Boundary terms in a cluster bound for the Hubbard model on the two-leg ladder at n = 1

Spin-½ electrons move on an infinite one-dimensional lattice with sites A and B in each cell. Each cell's bonds, with the far end's cell offset in brackets, are of two types:
  α (legs): A–A(1), B–B(1), with t = 1
  β (rungs): A–B, with t = 1.5
Each site has three bonds.

  H = −Σ_bonds t T_ij + Σ_sites (U/2) q_i²,

with T_ij = Σ_σ (c†_iσ c_jσ + h.c.) and q_i = n_i − 1. Here U = 8. There is n = 1 electron per site, and e is the ground-state energy per site.

Take the cluster A0 B0 A1 B1 A2 B2, with sites numbered 1 to 6 in that order. Sites are named by position, so B1 is site B of cell 1. Which equalities between the means of equivalent operators raise its lower bound on e most, starting from equal weights?

Bounds are rounded outwards (lower ones down, upper ones up). Gaps and percentages come from the printed numbers.

Averaging a ground state over the lattice's symmetries keeps its energy and gives equivalent terms equal means. All sites are equivalent. So if a cluster operator h has the same total coefficient, for each type of term, as one cell of H, then 2e = ⟨h⟩, which is at least the lowest level λ of h over all sectors of particle number and Sᶻ. Particle–hole symmetry makes a chemical potential unnecessary. A cluster's means refer to the lowest state of h, or to a mixture if there are several. The cluster has the bonds α 13 24 35 46, β 12 34 56. Equal weights give
  h = −0.5(T_12 + T_13 + T_24 + T_34 + T_35 + T_46 + T_56) + (4/3)(q_1² + q_2² + q_3² + q_4² + q_5² + q_6²),
and e ≥ −0.7445. The largest sector has 400 states. Some of the means that should agree are (uncertified)
  q_1² 0.128, q_3² 0.145;
  T_12 0.800, T_34 0.430.

Upper bounds come from trial states. Uncorrelated sites, filled at random so as to minimize just the on-site terms, have energy 0. A Hartree–Fock state in a doubled cell (local spins up to 0.44, hardly any net spin) gives e ≤ −0.4954. Matrix-product states of bond dimension 16, 40 and 100 give e ≤ −0.5965, −0.6051 and −0.6053. A gap is the distance from a lower bound to −0.6053, relative to the energy 0.6053 gained over the uncorrelated sites.

If operators F and G are equivalent in the lattice, a multiple of F − G may be added to h, and the best one forces ⟨F⟩ = ⟨G⟩. Below, operators are averaged over the permutations generated by (1 2)(3 4)(5 6) and (1 5)(2 6). We write S_i for the spin at i, Y_ij = Σ_σ (c†_iσ c_jσ + h.c.)(n_i,−σ − n_j,−σ)² and S_ij = ½ c†_i σ c_j + h.c. (σ being the Pauli matrices). For the five types of operator whose means disagree most, among simple ones on up to three orbitals, imposing just the most violated relation gives
  T_12 − T_34, with mean 0.370: e ≥ −0.7316;
  Y_12 − Y_34, with mean 0.337: e ≥ −0.7303;
  S_3·S_4 − S_1·S_2, with mean 0.147: e ≥ −0.7259;
  S_3·S_14 − S_1·S_23, with mean 0.085: e ≥ −0.7401;
  q_3² T_12 − q_1² T_34, with mean 0.068: e ≥ −0.7230.
Each step below makes such trials and keeps the best, reoptimizing all coefficients. An arrow is a translation, and ~ another symmetry.
step | F | G | their sites | ⟨F⟩, ⟨G⟩ before | both after | lower bound | its rise as a share of the starting gap
1 | q_3² T_12 | q_1² T_34 | A1 A0 B0 ~ A0 A1 B1 | 0.086, 0.018 | 0.055 | −0.7230 | 15%
2 | S_3·S_4 | S_1·S_2 | A1 B1 → A0 B0 | −0.279, −0.411 | −0.359 | −0.7088 | 10%
3 | q_3² T_24 | q_1² T_24 | A1 B0 B1 ~ A0 B0 B1 | 0.084, 0.035 | 0.041 | −0.6974 | 8.2%
4 | Y_12 | Y_34 | A0 B0 → A1 B1 | 0.904, 0.561 | 0.668 | −0.6822 | 11%
5 | q_3² | q_1² | A1 → A0 | 0.137, 0.117 | 0.132 | −0.6681 | 10%
6 | q_3² S_1·S_4 | q_1² S_2·S_3 | A1 A0 B1 ~ A0 B0 A1 | 0.005, −0.003 | 0.004 | −0.6597 | 6.0%
7 | q_1² S_3·S_4 | q_3² S_1·S_2 | A0 A1 B1 ~ A1 A0 B0 | −0.032, −0.036 | −0.034 | −0.6592 | 0.4%
8 | S_1·S_23 | S_3·S_14 | A0 B0 A1 ~ A1 A0 B1 | −0.039, −0.042 | −0.040 | −0.6592 | 0%

At step 3 the largest mismatch, 0.172 between Y_12 and Y_34, would have gained 0.0032, against 0.0114 for the one kept. Steps 1, 2, 3, 4, 6, 7 and 8 bring in operators that h did not contain. Rounded to three decimals, the final certificate adds to h
  0.338(q_3² T_12 − q_1² T_34) − 0.089(S_3·S_4 − S_1·S_2) + 0.251(q_3² T_24 − q_1² T_24) + 0.513(Y_12 − Y_34) + 2.463(q_3² − q_1²) + 4.344(q_3² S_1·S_4 − q_1² S_2·S_3) + 0.504(q_1² S_3·S_4 − q_3² S_1·S_2) + 0.034(S_1·S_23 − S_3·S_14).
With 0, 1, 2, … electrons the lowest levels are about 8.00, 4.40, 0.98, −0.04, −0.99, −1.17, −1.318, −1.17, −0.99, −0.04, 0.98, 4.40, 8.00. The proved minimum gives e ≥ −1.3183/2 ≥ −0.6592.

Optimizing the weights of H's terms imposes 2 relations and gives −0.6709. Whole families, with P_ij = c†_i↑ c†_i↓ c_j↓ c_j↑ + h.c., X_ij = Σ_σ (c†_iσ c_jσ + h.c.)(n_i,−σ − ½) and R_kij = c†_k↑ c†_k↓ (c_i↓ c_j↑ + c_j↓ c_i↑) + h.c., add to that:
family | more relations | lower bound | share of that gap closed
+ q_k² S_i·S_j | 3 | −0.6650 | 9.0%
+ R_kij | 1 | −0.6651 | 8.8%
+ S_k·S_ij | 1 | −0.6658 | 7.8%
+ q_k T_ij | 1 | −0.6682 | 4.1%
+ X_ij | 1 | −0.6687 | 3.4%
+ Y_ij | 1 | −0.6688 | 3.2%
+ q_k² T_ij | 2 | −0.6691 | 2.7%
+ q_i² q_j² | 1 | −0.6696 | 2.0%
+ P_ij | 1 | −0.6700 | 1.4%
+ q_i q_j | 1 | −0.6702 | 1.1%
+ the families on up to two orbitals together | 6 | −0.6633 | 12%
+ the families on up to three orbitals together | 14 | −0.6586 | 19%
The first eight families' largest mismatches at the optimized weights are q_1² S_3·S_4 −0.026 against q_3² S_1·S_2 −0.037; R_123 0.101 against R_314 0.089; S_1·S_23 0.006 against S_3·S_14 −0.059; q_3 T_14 −0.089 against q_1 T_23 −0.101; X_14 0.072 against X_32 0.056; Y_12 0.723 against Y_34 0.688; q_3² T_24 0.071 against q_1² T_24 0.056; q_1² q_2² 0.065 against q_3² q_4² 0.059.
The family S_i·S_j, with one relation, gains next to nothing alone and has no row. The last row took 0.3 s from a warm start, and the eight chosen relations reach 99.3% of its gain over their starting point.

The gap 0.0533 of the best bound splits among the terms of H by the difference of their uncertified means:
term | coefficient per site | mean in the bound | in the best trial state | part of the gap
q_i² | 4 | 0.13314 | 0.10788 | −0.1010
T_ij on α bonds | −1 | 0.60324 | 0.32870 | 0.2745
T_ij on β bonds | −0.75 | 0.78381 | 0.94414 | −0.1202

Result: −0.6586 ≤ e ≤ −0.6053, a gap of 8.8%. The lower bound comes from adding the families on up to three orbitals together, by a separate certificate that is not shown. The best mean-field energy found, −0.4954, is too high by 0.1099 to 0.1632.